A lower bound worked in full for chlorine dioxide (ClO₂) with Cl–O1 at 2.2 Å, (5e, 4o)

The model geometry is C2v, with these bond lengths in Å: each Cl–O 1.50. Angle: O1–Cl–O2 118°. From there Cl–O1 is set to 2.2 Å, the pieces moving rigidly. H is the Coulomb Hamiltonian of 5 electrons in the 4 natural orbitals of a ²A″ CASSCF/cc-pVDZ solution, with 14 inner orbitals (12 a′, 2 a″) kept full.

Orbitals (Cs labels; main atomic weights):
1 (a″): π*(Cl–O2); O2 2p 70%, Cl 3p 29%
2 (a′): nonbonding; O1 2p 50%, O2 2p 45%
3 (a″): O1 2pπ
4 (a′): σ*(Cl–O1); O1 2p 44%, O2 2p 37%

With E_pq = Σ_σ a†_pσ a_qσ, and leaving out the constant energy of the nuclei and inner orbitals, H = Σ h_pq E_pq + ½ Σ (pq|rs)(E_pq E_rs − δ_qr E_ps). The integrals below, rounded to whole millihartrees (mEh), define this finite model, whose lower bounds say nothing about the continuum. Those not related to them by permutation symmetry are zero.
h₁₁ = −1969, h₂₂ = −2061, h₃₃ = −1933, h₄₄ = −1922, h₁₃ = −22, h₂₄ = 48
(11|11) = 566, (22|22) = 471, (33|33) = 818, (44|44) = 465, (11|22) = 380, (11|33) = 189, (11|44) = 380, (22|33) = 455, (22|44) = 463, (33|44) = 456
(12|12) = 14, (13|13) = 4, (14|14) = 14, (23|23) = 21, (24|24) = 265, (34|34) = 20
(11|13) = −23, (11|24) = −176, (12|14) = −13, (12|23) = 1, (12|34) = 2, (13|22) = 6, (13|24) = 27, (13|33) = 39, (13|44) = 5, (14|23) = 1, (22|24) = 30, (23|34) = 20, (24|33) = 270, (24|44) = 35

Enclose its lowest doublet energy E by a trial state and a certificate short enough to check.

Energy bounds are rounded outwards (lower ones down, upper ones up), and floors on eigenvalues and the certificate's constant are rounded down. Gaps come from the printed energies.

The determinant Φ with occupations |2210⟩ has E₀ = 2h₁₁ + 2h₂₂ + h₃₃ + (11|11) + (22|22) + 4(11|22) + 2(11|33) + 2(22|33) − 2(12|12) − (13|13) − (23|23) = −6201. These orthogonal functions have its spin:
E₄₂²Φ/2, with coupling to Φ (24|24) = 265, lies −2h₂₂ + 2h₄₄ − (22|22) + (44|44) − 4(11|22) + 4(11|44) − 2(22|33) + 2(33|44) + 2(12|12) − 2(14|14) + (23|23) − (34|34) = 275 above it
E₃₂E₄₃Φ, with squared norm 2 and coupling to Φ −h₂₄ − 2(11|24) + (12|14) − (22|24) + 2(23|34) − (24|33) = 31
On Φ and these, H − E₀ has the lower triangle [0; 265, 275; 31, −34, 63]. The coefficients 1, −0.61, −0.13 give E ≤ −6201 − 233.3602/1.4059 ≤ −6366.98. Full CI, which is numerically exact, gives E ≤ −6376.147, so the correlation energy E₀ − E is 175.147 mEh.

On 5 electrons, H is a sum over pairs of K = (h + h′)/4 + v, where h and h′ act on the pair's two electrons and v is their repulsion. A doublet has on average 4 singlet and 6 triplet pairs. Each costs at least K's lowest eigenvalue for its spin (the D condition). The normalized pair 11 has 2×(−1969)/4 + 566 = −418.5, and 12 has (−1969 − 2061)/4 + 380 ± 14. Here are K's blocks, as rounded lower triangles, each with a floor on its eigenvalues that was proved by exact elimination.
Singlet 11, 13, 22, 24, 33, 44: [−418.5; −40.3, −782.5; 14.0, 1.4, −559.5; −18.4, 3.0, 59.4, −267.8; 4.0, 47.4, 21.0, 28.3, −148.5; 14.0, 0, 265.0, 66.5, 20.0, −496.0] ≥ −794.9
Singlet 12, 14, 23, 34: [−613.5; −177.0, −578.8; 1.5, 29.0, −522.5; 28.0, −0.5, 302.0, −487.8] ≥ −809.7
Triplet 12, 14, 23, 34: [−641.5; −151.0, −606.8; 0.5, −25.0, −564.5; 26.0, −0.5, −262.0, −527.8] ≥ −810.9
Triplet 13, 24: [−790.5; 1.0, −797.8] ≥ −798.0
So E ≥ −4×809.7 − 6×810.9 = −8104.2, a gap of 987% of the correlation energy.

Holes give the Q condition. The full shell has the Fock elements F₁₁ = −1969 + 566 + 2×380 − 14 + 2×189 − 4 + 2×380 − 14 = 463, F₂₂ = −2061 + 471 + 2×380 − 14 + 2×455 − 21 + 2×463 − 265 = 706, F₃₃ = −1933 + 818 + 2×189 − 4 + 2×455 − 21 + 2×456 − 20 = 1040, F₄₄ = −1922 + 465 + 2×380 − 14 + 2×463 − 265 + 2×456 − 20 = 842, F₁₃ = 15 and F₂₄ = 294, and the energy tr(h + F) = −4834. Its 3 holes have −F for h and the same repulsion, and form 1.5 singlet and 1.5 triplet pairs.
Singlet 11, 13, 22, 24, 33, 44: [103.0; −43.1, −558.5; 14.0, 1.4, −235.0; −18.4, 3.0, −165.5, −46.0; 4.0, 44.5, 21.0, 28.3, −222.0; 14.0, 0, 265.0, −158.4, 20.0, −377.0] ≥ −582.0
Singlet 12, 14, 23, 34: [−190.5; −336.0, −258.5; −0.5, 29.0, −397.0; 28.0, −2.5, 143.0, −465.0] ≥ −579.3
Triplet 12, 14, 23, 34: [−218.5; −310.0, −286.5; 2.5, −25.0, −439.0; 26.0, −2.5, −103.0, −505.0] ≥ −581.8
Triplet 13, 24: [−566.5; 1.0, −576.0] ≥ −576.2
So E ≥ −4834 − 1.5×582.0 − 1.5×581.8 = −6579.7, a gap of 116%.

Subtracting squares first does better. Let γ_pq = ⟨E_pq⟩ and Γ_pq,rs = Σ_στ ⟨a†_pσ a†_qτ a_sτ a_rσ⟩ = Γ_qp,sr = Γ_rs,pq in a real state, so that ⟨H⟩ = Σ h_pq γ_pq + ½ Σ (pr|qs) Γ_pq,rs. ‖B‖² is ⟨B†B⟩ summed over any spin components, and P†_pq = a†_p↑a†_q↓ + a†_q↑a†_p↓ (one term if p = q).
s₁ = ‖E₃₃ + 0.88E₂₄ + 0.67E₄₂ − 0.55E₁₁‖² = 0.3025γ₁₁ + 0.4489γ₂₂ + γ₃₃ + 0.7744γ₄₄ + 0.3025Γ₁₁,₁₁ − 1.1Γ₁₃,₁₃ + 1.2233Γ₂₄,₄₂ + Γ₃₃,₃₃ − 1.705Γ₁₂,₁₄ + 1.1792Γ₂₂,₄₄ + 3.1Γ₂₃,₄₃
s₂ = ‖P†₁₁ − 0.24P†₃₃ − 0.21P†₁₃ − 0.13P†₂₄‖² = 1.1796 − 1.0441γ₁₁ − 0.0169γ₂₂ − 0.1017γ₃₃ − 0.0169γ₄₄ + 0.3192γ₁₃ + 0.5Γ₁₁,₁₁ + 0.0441Γ₁₃,₁₃ + 0.0441Γ₁₃,₃₁ + 0.0169Γ₂₄,₂₄ + 0.0169Γ₂₄,₄₂ + 0.0288Γ₃₃,₃₃ − 0.42Γ₁₁,₁₃ − 0.26Γ₁₁,₂₄ − 0.24Γ₁₁,₃₃ + 0.0546Γ₁₃,₂₄ + 0.1008Γ₁₃,₃₃ + 0.0546Γ₁₃,₄₂ + 0.0624Γ₂₄,₃₃
s₃ = ‖P†₁₂ − 0.84P†₁₄ + 0.16P†₃₄‖² = 3.4624 − 1.7056γ₁₁ − γ₂₂ − 0.0256γ₃₃ − 0.7312γ₄₄ + 0.2688γ₁₃ + 1.68γ₂₄ + Γ₁₂,₁₂ + Γ₁₂,₂₁ + 0.7056Γ₁₄,₁₄ + 0.7056Γ₁₄,₄₁ + 0.0256Γ₃₄,₃₄ + 0.0256Γ₃₄,₄₃ − 1.68Γ₁₂,₁₄ + 0.32Γ₁₂,₃₄ − 1.68Γ₁₂,₄₁ + 0.32Γ₁₂,₄₃ − 0.2688Γ₁₄,₃₄ − 0.2688Γ₁₄,₄₃
s₄ = ‖E₂₄ + 0.6E₁₃ + 0.5E₄₂ + 0.31E₃₁‖² = 0.0961γ₁₁ + 0.25γ₂₂ + 0.36γ₃₃ + γ₄₄ + 0.4561Γ₁₃,₃₁ + 1.25Γ₂₄,₄₂ + 0.372Γ₁₁,₃₃ + 1.22Γ₁₂,₃₄ + 1.51Γ₁₄,₃₂ + Γ₂₂,₄₄
s₅ = ‖P†₃₃ + 0.44P†₁₃ + 0.32P†₁₁ − 0.08P†₂₄‖² = 1.5024 − 0.296γ₁₁ − 0.0064γ₂₂ − 1.1936γ₃₃ − 0.0064γ₄₄ − 1.1616γ₁₃ + 0.0512Γ₁₁,₁₁ + 0.1936Γ₁₃,₁₃ + 0.1936Γ₁₃,₃₁ + 0.0064Γ₂₄,₂₄ + 0.0064Γ₂₄,₄₂ + 0.5Γ₃₃,₃₃ + 0.2816Γ₁₁,₁₃ − 0.0512Γ₁₁,₂₄ + 0.32Γ₁₁,₃₃ − 0.0704Γ₁₃,₂₄ + 0.88Γ₁₃,₃₃ − 0.0704Γ₁₃,₄₂ − 0.16Γ₂₄,₃₃
s₆ = ‖E₂₄ + 0.96E₂₂ − 0.91E₁₁ + 0.53E₄₂‖² = 0.8281γ₁₁ + 1.2025γ₂₂ + γ₄₄ + 1.92γ₂₄ + 0.8281Γ₁₁,₁₁ − 1.7472Γ₁₂,₁₂ + 0.9216Γ₂₂,₂₂ + 1.2809Γ₂₄,₄₂ − 2.7846Γ₁₂,₁₄ + 2.9376Γ₂₂,₂₄ + 1.06Γ₂₂,₄₄
s₇ = ‖E₂₃ − 0.29E₄₁ − 0.22E₁₄‖² = 0.0841γ₁₁ + γ₃₃ + 0.0484γ₄₄ + 0.1325Γ₁₄,₄₁ + Γ₂₃,₃₂ + 0.1276Γ₁₁,₄₄ − 0.58Γ₁₂,₄₃ − 0.44Γ₁₃,₄₂
s₈ = ‖P†₁₄ + 0.74P†₁₂ + 0.6P†₃₄‖² = 3.8152 − 1.5476γ₁₁ − 0.5476γ₂₂ − 0.36γ₃₃ − 1.36γ₄₄ − 1.2γ₁₃ − 1.48γ₂₄ + 0.5476Γ₁₂,₁₂ + 0.5476Γ₁₂,₂₁ + Γ₁₄,₁₄ + Γ₁₄,₄₁ + 0.36Γ₃₄,₃₄ + 0.36Γ₃₄,₄₃ + 1.48Γ₁₂,₁₄ + 0.888Γ₁₂,₃₄ + 1.48Γ₁₂,₄₁ + 0.888Γ₁₂,₄₃ + 1.2Γ₁₄,₃₄ + 1.2Γ₁₄,₄₃
s₉ = ‖P†₃₄ − 0.41P†₁₂ − 0.3P†₁₄‖² = 2.5162 − 0.2581γ₁₁ − 0.1681γ₂₂ − γ₃₃ − 1.09γ₄₄ + 0.6γ₁₃ − 0.246γ₂₄ + 0.1681Γ₁₂,₁₂ + 0.1681Γ₁₂,₂₁ + 0.09Γ₁₄,₁₄ + 0.09Γ₁₄,₄₁ + Γ₃₄,₃₄ + Γ₃₄,₄₃ + 0.246Γ₁₂,₁₄ − 0.82Γ₁₂,₃₄ + 0.246Γ₁₂,₄₁ − 0.82Γ₁₂,₄₃ − 0.6Γ₁₄,₃₄ − 0.6Γ₁₄,₄₃

In ⟨H⟩ − 165s₁ − 172s₂ − 27.4s₃ − 33s₄ − 49s₅ − 12s₆ − 20s₇ − 11.8s₈ − 8.2s₉, these coefficients change:
constant: −1.1796×172 − 3.4624×27.4 − 1.5024×49 − 3.8152×11.8 − 2.5162×8.2 ≥ −437.04
γ₁₁: −1969 − 0.3025×165 + 1.0441×172 + 1.7056×27.4 − 0.0961×33 + 0.296×49 − 0.8281×12 − 0.0841×20 + 1.5476×11.8 + 0.2581×8.2 ≈ −1772.5
γ₂₂: −2061 − 0.4489×165 + 0.0169×172 + 27.4 − 0.25×33 + 0.0064×49 − 1.2025×12 + 0.5476×11.8 + 0.1681×8.2 ≈ −2119.29
γ₃₃: −1933 − 165 + 0.1017×172 + 0.0256×27.4 − 0.36×33 + 1.1936×49 − 20 + 0.36×11.8 + 8.2 ≈ −2040.75
γ₄₄: −1922 − 0.7744×165 + 0.0169×172 + 0.7312×27.4 − 33 + 0.0064×49 − 12 − 0.0484×20 + 1.36×11.8 + 1.09×8.2 ≈ −2047.5
γ₁₃: −44 − 0.3192×172 − 0.2688×27.4 + 1.1616×49 + 1.2×11.8 − 0.6×8.2 ≈ −40.11
γ₂₄: 96 − 1.68×27.4 − 1.92×12 + 1.48×11.8 + 0.246×8.2 ≈ 46.41
Γ₁₁,₁₁: 283 − 0.3025×165 − 0.5×172 − 0.0512×49 − 0.8281×12 ≈ 134.64
Γ₁₂,₁₂: 380 − 27.4 + 1.7472×12 − 0.5476×11.8 − 0.1681×8.2 ≈ 365.73
Γ₁₂,₂₁: 14 − 27.4 − 0.5476×11.8 − 0.1681×8.2 ≈ −21.24
Γ₁₃,₁₃: 189 + 1.1×165 − 0.0441×172 − 0.1936×49 ≈ 353.43
Γ₁₃,₃₁: 4 − 0.0441×172 − 0.4561×33 − 0.1936×49 ≈ −28.12
Γ₁₄,₁₄: 380 − 0.7056×27.4 − 11.8 − 0.09×8.2 ≈ 348.13
Γ₁₄,₄₁: 14 − 0.7056×27.4 − 0.1325×20 − 11.8 − 0.09×8.2 ≈ −20.52
Γ₂₂,₂₂: 235.5 − 0.9216×12 ≈ 224.44
Γ₂₃,₃₂: 21 − 20 = 1
Γ₂₄,₂₄: 463 − 0.0169×172 − 0.0064×49 ≈ 459.78
Γ₂₄,₄₂: 265 − 1.2233×165 − 0.0169×172 − 1.25×33 − 0.0064×49 − 1.2809×12 ≈ 3.31
Γ₃₃,₃₃: 409 − 165 − 0.0288×172 − 0.5×49 ≈ 214.55
Γ₃₄,₃₄: 456 − 0.0256×27.4 − 0.36×11.8 − 8.2 ≈ 442.85
Γ₃₄,₄₃: 20 − 0.0256×27.4 − 0.36×11.8 − 8.2 ≈ 6.85
Γ₁₁,₁₃: −46 + 0.42×172 − 0.2816×49 ≈ 12.44
Γ₁₁,₂₄: −26 + 0.26×172 + 0.0512×49 ≈ 21.23
Γ₁₁,₃₃: 4 + 0.24×172 − 0.372×33 − 0.32×49 ≈ 17.32
Γ₁₁,₄₄: 14 − 0.1276×20 ≈ 11.45
Γ₁₂,₁₄: −352 + 1.705×165 + 1.68×27.4 + 2.7846×12 − 1.48×11.8 − 0.246×8.2 ≈ −10.71
Γ₁₂,₃₄: 54 − 0.32×27.4 − 1.22×33 − 0.888×11.8 + 0.82×8.2 ≈ 1.22
Γ₁₂,₄₁: −26 + 1.68×27.4 − 1.48×11.8 − 0.246×8.2 ≈ 0.55
Γ₁₂,₄₃: 2 − 0.32×27.4 + 0.58×20 − 0.888×11.8 + 0.82×8.2 ≈ 1.08
Γ₁₃,₂₄: 4 − 0.0546×172 + 0.0704×49 ≈ −1.94
Γ₁₃,₃₃: 78 − 0.1008×172 − 0.88×49 ≈ 17.54
Γ₁₃,₄₂: 2 − 0.0546×172 + 0.0704×49 + 0.44×20 ≈ 4.86
Γ₁₄,₃₂: 54 − 1.51×33 = 4.17
Γ₁₄,₃₄: 10 + 0.2688×27.4 − 1.2×11.8 + 0.6×8.2 ≈ 8.13
Γ₁₄,₄₃: 0.2688×27.4 − 1.2×11.8 + 0.6×8.2 ≈ −1.87
Γ₂₂,₂₄: 60 − 2.9376×12 ≈ 24.75
Γ₂₂,₄₄: 265 − 1.1792×165 − 33 − 1.06×12 ≈ 24.71
Γ₂₃,₄₃: 540 − 3.1×165 = 28.5
Γ₂₄,₃₃: 40 − 0.0624×172 + 0.16×49 ≈ 37.11
Sharing each, unrounded, among its equal moments gives new integrals, and a new K.
Singlet 11, 13, 22, 24, 33, 44: [−616.97; 1.71, −628.01; 14.00, 1.41, −610.76; 15.01, 1.46, 25.70, −578.60; 17.32, 5.31, 21.00, 26.24, −591.28; 11.45, 0, 24.71, 57.70, 20.00, −558.75] ≥ −629.32
Singlet 12, 14, 23, 34: [−628.46; 0.72, −627.39; 1.99, 4.09, −584.01; 1.15, −1.89, 40.05, −572.36] ≥ −629.36
Triplet 12, 14, 23, 34: [−585.98; 0.17, −586.35; 0.01, −0.09, −586.01; 0.07, −0.01, −0.05, −586.06] ≥ −586.45
Triplet 13, 24: [−571.76; −3.40, −585.23] ≥ −586.05
So E ≥ −437.04 − 4×629.36 − 6×586.45 = −6473.18, a gap of 55%, and with the short trial state −6473.18 ≤ E ≤ −6366.98.

What each square buys, with the weights optimized afresh each time:
square | E ≥ with those up to it | E ≥ with all but it
s₁ | −6842 | −7930
s₂ | −6678 | −6705
s₃ | −6638 | −6543.1
s₄ | −6605 | −6605
s₅ | −6574.6 | −6554.4
s₆ | −6526.2 | −6567.9
s₇ | −6508.4 | −6524.1
s₈ | −6483.0 | −6508.4
s₉ | −6471.3 | −6483.0

A semidefinite program over all squares of aa, a†a† and a†a (DQG) certifies −6380.06 (a gap of 2.2%, in 0.02 s). Adding T1 and T2′, the sums of two squares of cubic operators whose three-electron terms cancel, gives −6376.214 (a gap of 0.038%, in 0.05 s).